Extended Bose–Hubbard model on the square lattice with diagonals at filling 1

Each site of the infinite square lattice with diagonals (both diagonals of every square are bonds) holds any number of bosons, n = b†b. A site has 4 side bonds and 4 diagonal bonds.
H = −Σ_side K_ij − Σ_diagonal K_ij + ½ Σ_side n_i n_j + ½ Σ_diagonal n_i n_j + Σ u_i, with K_ij = b_i†b_j + h.c. and u = (5/2)n(n − 1).
Bound e, the lowest energy per site at mean density ⟨n⟩ = 1.

Bounds and percentage ranges are rounded outwards (lower ends down, upper ends up). Gaps and other percentages come from the printed numbers.

Anderson's bound writes H as a sum of overlapping cluster Hamiltonians h, each at least its lowest level. Single bonds need no chemical potential here. Each h conserves N = Σ n, so small N can be diagonalized (levels at or near the minimum are rounded down, to certified floors). For the tail of large N, h is bounded by a sum of one-site floors, since ±K_ij ≤ n_i + n_j, and n_i n_j ≥ 0.
A side bond has h = −K₁₂ + ½n₁n₂ + (1/8)(u₁ + u₂). On |1, 1⟩, |2, 0⟩ (symmetrized) it is [1/2, −2; −2, 5/8]. For N = 0…6 the lowest levels are 0, −1, −1.4385, −1.315, −0.631, 0.616, 2.424. For whole n the floor is 0.3125n² − 1.3125n ≥ 0.89n − 3.81 on each end, so h ≥ 0.89N − 7.62, which is at least −1.39 from N = 7 on.
A diagonal bond has the same h as a side bond.
So e ≥ 2 × (−1.4385) + 2 × (−1.4385) ≥ −5.754.

Trial states bound e from above. The best Gutzwiller product of one-site states that was found has probabilities P(0), P(1), … ≈ 0.293, 0.460, 0.205, 0.038, 0.004, <0.001, … with |⟨b⟩| = 0.98. From its unrounded amplitudes, on-site energy 1.715, neighbours' interaction 2 and hopping −7.683 give e ≤ −3.968. Products of clusters of 2 sites, holding 1/4 of the diagonal bonds, give −3.980. Those of 3 sites, holding 1/3 of the side bonds and 1/6 of the diagonal bonds, give −3.994. Those of 4 sites, holding 1/2 of the side bonds and 1/4 of the diagonal bonds, give −4.010.

In the table, a cluster's bonds first have equal weights within a class, each with its share of its ends. Then each u, n, K_ij and n_i n_j gets its own weight. The chemical potential is optimized for every entry. Sectors up to the listed N are certified one by one, on symmetric states, which hold the lowest level by Perron–Frobenius. A 4-clique is four mutually bonded sites, and also counts as two triangles on one bond. Gaps from the reweighted bounds to −4.010 are relative to T = 7.68, the size of the hopping energy in the cluster product.
clusters | sites | N ≤ | states in the largest sector | e ≥ (equal) | e ≥ (reweighted) | gap | seconds
bonds | 2, 2 | 24 | 13 | −5.754 | −5.754 | 23% | 0.2
triangles | 3 | 11 | 42 | −5.084 | −5.075 | 14% | 0.2
4-cliques | 4 | 14 | 104 | −4.793 | −4.793 | 10% | 0.1
two triangles on one bond | 4, 4, 4 | 14 | 372 | −4.796 | −4.770 | 9.9% | 2

Once averaged over the lattice's symmetries, a state has the same ⟨n⟩, ⟨u⟩ and ⟨K⟩ throughout each class, and reweighting exploits that. The optimum of the equally weighted two triangles on one bond has these uncertified averages:
part | averages | its best share of the class's u or K
α: 2 sites of degree 2 | ⟨n⟩ = 1.00, ⟨u⟩ = 1.44 | 0.11
β: 1 site of degree 3 | ⟨n⟩ = 0.99, ⟨u⟩ = 1.49 | 0.06
γ: 1 site of degree 3 | ⟨n⟩ = 1.00, ⟨u⟩ = 1.59 | 0.39
2 side bonds α–β | ⟨K⟩ = 1.96 | <0.01
2 diagonal bonds α–γ | ⟨K⟩ = 1.98 | 0.78
1 side bond β–γ | ⟨K⟩ = 1.96 | 0.42
δ: 4 sites of degree 3 | ⟨n⟩ = 1.00, ⟨u⟩ = 1.51 | 0.24
4 side bonds δ–δ | ⟨K⟩ = 1.96 | 0.31
2 diagonal bonds δ–δ | ⟨K⟩ = 1.98 | 0.09
ε: 2 sites of degree 2 | ⟨n⟩ = 1.00, ⟨u⟩ = 1.44 | 0.04
ζ: 2 sites of degree 3 | ⟨n⟩ = 1.00, ⟨u⟩ = 1.54 | 0.16
2 side bonds ε–ζ | ⟨K⟩ = 1.94 | 0.18
2 diagonal bonds ε–ζ | ⟨K⟩ = 1.98 | 0.13
1 side bond ζ–ζ | ⟨K⟩ = 1.95 | 0.09
After reweighting, ⟨u⟩ = 1.51 on sites, ⟨K⟩ = 1.97 on side bonds and ⟨K⟩ = 1.97 on diagonal bonds. Leaving the weights of n, of u or of the bonds unoptimized gives −4.773, −4.784 or −4.792. With all weights free, also making equivalent sites agree on every P(n) up to n = 4 adds nothing visible. Thus −4.770 ≤ e ≤ −4.010, and the Gutzwiller bound is too high by 0.54% to 11% of T.

With the hopping scaled by s, using reweighted two triangles on one bond:
s | e ≥ | Gutzwiller e ≤ | its largest |⟨b⟩|
1/4 | 0.964 | 1.437 | 0.85
1/2 | −0.875 | −0.225 | 0.95
3/4 | −2.808 | −2.065 | 0.97
5/4 | −6.745 | −5.901 | 0.99
3/2 | −8.728 | −7.852 | 0.99
2 | −12.705 | −11.783 | 0.99
As e is concave in s, the true hopping energy at s = 1 is at least (−12.705 + 4.01)/1 = −8.695 and at most (−4.01 − 0.964)/0.75 = −6.632.